Cutting a C₂₁H₁₃ anion with one pentagon, three hexagons and one heptagon into fragments: lower bounds in the Hubbard model

The neutral parent is C₂₁H₁₃, with the SMILES [CH]1C=C2c3ccccc3C=Cc3cc4ccccc4c1c32. Its 21 carbons, numbered in that order, have one π orbital each, and the 25 bonds are 1–2–…–21, 1–20, 3–21, 4–9, 12–21 and 14–19. The Hamiltonian is H = −t Σ hᵢⱼ + U Σ nᵢ↑nᵢ↓, where hᵢⱼ = Σσ (c†ᵢσ cⱼσ + h.c.) hops along a bond. Here t = 1 and U = 2, so energies are in units of t.

We bound E₀, the lowest energy of this finite lattice model with 22 π electrons, using interacting pieces of at most seven atoms.

Bounds are rounded outwards (lower ones down, upper ones up, after a tiny safety margin that can shift even round values), unless marked “about”. Gaps and percentages come from the printed numbers.

From above, the best determinant found gives −17.702 and a matrix-product state of bond dimension 300 gives E₀ ≤ −19.004, with a hopping energy of −27.9. For a lower bound, put xᵢ = nᵢ − 1 and qᵢ = xᵢ²/2. Since Σxᵢ = 1, the on-site terms equal 2Σqᵢ + 1, and any multiple μ(Σxᵢ − 1) can be subtracted. If H is cut into pieces, E₀ is at least the sum of their lowest eigenvalues, each taken over all electron numbers N and spins S (Anderson's bound).

Start with the bonds. Each term is shared equally among those of the 25 pieces that contain it. Here μ = 2.4, which leaves a constant of 3.4. Like pieces share a row.

piece | how many | N, S | energy ≥
−h₁₂ + q₁ + q₂ − 1.2(x₁ + x₂) | 8 | 3, 1/2 | −1.701
−h₁,₂₀ + q₁ + (2/3)q₂₀ − 1.2x₁ − 0.8x₂₀ | 10 | 2, 0 | −1.653
−h₃₄ + (2/3)(q₃ + q₄) − 0.8(x₃ + x₄) | 7 | 2, 0 | −1.695

So E₀ ≥ 3.4 − 8×1.701 − 10×1.653 − 7×1.695 = −38.603. The pieces' ground states disagree: ⟨q₁⟩ is 0.206 in {1, 20} but 0.250 in {1, 2} (the trial state has 0.198). Moving a little of a term to the piece where it contributes the higher energy raises the sum.

The next table tunes the shares, then adds a free-electron piece that spans the whole graph (its minimum is −Σ|one-electron levels|), and then lets overlapping pieces trade terms Sᵢ·Sⱼ, xᵢxⱼ and longer hops that cancel in the sum. Each entry has its own tuned μ.

pieces | how many | atoms in each | equal | tuned | free piece | trades | gap/hopping energy | seconds
bonds | 25 | 2 | −37.70 | −37.54 | −25.04 | −25.04 | 22% | 4.1
stars (an atom and its neighbours) | 21 | 3–4 | −23.61 | −22.12 | −21.82 | −21.51 | 9.0% | 7.1
connected triples | 37 | 3 | −26.36 | −25.33 | −22.68 | −22.38 | 12% | 13
pentagons, hexagons and heptagons | 5 | 5–7 | −22.86 | −22.45 | −21.10 | −20.90 | 6.8% | 75
connected sets of four | 64 | 4 | −26.68 | −21.78 | −21.50 | −20.68 | 6.0% | 190
bonds with all their neighbours | 25 | 4–6 | −23.76 | −21.59 | −21.29 | −19.99 | 3.5% | 120

For the bonds with all their neighbours, the three steps remove 46%, 6% and 27% of the equal shares' gap. The connected sets of four end above the pentagons, hexagons and heptagons, although the latter have up to seven atoms. Without the free piece, the tuned bonds do worse than simply dropping U, which gives about −29.26.

Here is a whole certificate on the pentagons, hexagons and heptagons, with the shares from the column “free piece” rounded. Here μ = 0.5, which leaves a constant of 1.5. A piece's slack is its mean in the trial state less its bound.

piece | copies | N, S | energy ≥ | slack
−0.75h₁₂ − 0.45h₁,₂₀ − 0.5h₂₃ − 0.25(h₃,₂₁ + h₂₀,₂₁) + 2(q₁ + q₂) + 1.3q₃ + 1.45q₂₀ + 0.75q₂₁ − 0.45(x₁ + x₂) − 0.05(x₃ + x₂₀) + 0.1x₂₁ | 1 | 6, 0 | −1.423 | 0.234
−0.25(h₃₄ + h₃,₂₁) − 0.3(h₄₉ + h₁₂,₂₁) − 0.55(h₉,₁₀ + h₁₁,₁₂) − 0.85h₁₀,₁₁ + 0.7q₃ + 0.9q₄ + 1.1q₉ + 2(q₁₀ + q₁₁) + 1.15q₁₂ + 0.65q₂₁ − 0.25(x₃ + x₂₁) − 0.05x₄ − 0.1x₉ − 0.4(x₁₀ + x₁₁) − 0.15x₁₂ | 1 | 7, 1/2 | −2.179 | 0.445
−0.5h₄₅ − 0.15h₄₉ − 0.85h₅₆ − 0.95h₆₇ − 0.9h₇₈ − 0.55h₈₉ + 1.1q₄ + 2(q₅ + q₆ + q₇ + q₈) + 0.9q₉ − 0.4(x₄ + x₉) − 0.5(x₅ + x₇ + x₈) − 0.45x₆ | 1 | 7, 1/2 | −3.194 | 0.212
−0.45(h₁₂,₁₃ + h₁₃,₁₄) − 0.2h₁₂,₂₁ − 0.15(h₁₄,₁₉ + h₁₉,₂₀ + h₂₀,₂₁) + 0.85q₁₂ + 2q₁₃ + 0.9q₁₄ + 0.55(q₁₉ + q₂₀) + 0.6q₂₁ − 0.25(x₁₂ + x₂₀ + x₂₁) − 0.45x₁₃ − 0.15(x₁₄ + x₁₉) | 1 | 6, 0 | −1.071 | 0.363
−0.55h₁₄,₁₅ − 0.2h₁₄,₁₉ − 0.95h₁₅,₁₆ − h₁₆,₁₇ − 0.85h₁₇,₁₈ − 0.5h₁₈,₁₉ + 1.1q₁₄ + 2(q₁₅ + q₁₆ + q₁₇ + q₁₈) + 1.45q₁₉ − 0.4x₁₄ − 0.5(x₁₅ + x₁₆ + x₁₇ + x₁₈) − 0.35x₁₉ | 1 | 6, 0 | −3.281 | 0.229
−0.25h₁₂ − 0.55(h₁,₂₀ + h₄₉ + h₁₂,₁₃ + h₁₃,₁₄) − 0.5(h₂₃ + h₃,₂₁ + h₄₅ + h₁₂,₂₁ + h₁₈,₁₉) − 0.75h₃₄ − 0.15(h₅₆ + h₁₀,₁₁ + h₁₇,₁₈) − 0.05(h₆₇ + h₁₅,₁₆) − 0.1h₇₈ − 0.45(h₈₉ + h₉,₁₀ + h₁₁,₁₂ + h₁₄,₁₅) − 0.65h₁₄,₁₉ − 0.85h₁₉,₂₀ − 0.6h₂₀,₂₁ − 0.05(x₁ + x₂ + x₄ + x₆ + x₁₃) − 0.2(x₃ + x₂₀) − 0.1(x₁₀ + x₁₁ + x₁₂ + x₂₁) + 0.05x₁₄ | 1 | free | −11.496 | 0.657

So E₀ ≥ 1.5 − 1.423 − 2.179 − 3.194 − 1.071 − 3.281 − 11.496 = −21.144. The slacks add up to 2.140, which is this certificate's gap, and 31% of that lies in the free piece. The best entry in the table of all the cuts gives −19.99 ≤ E₀ ≤ −19.004.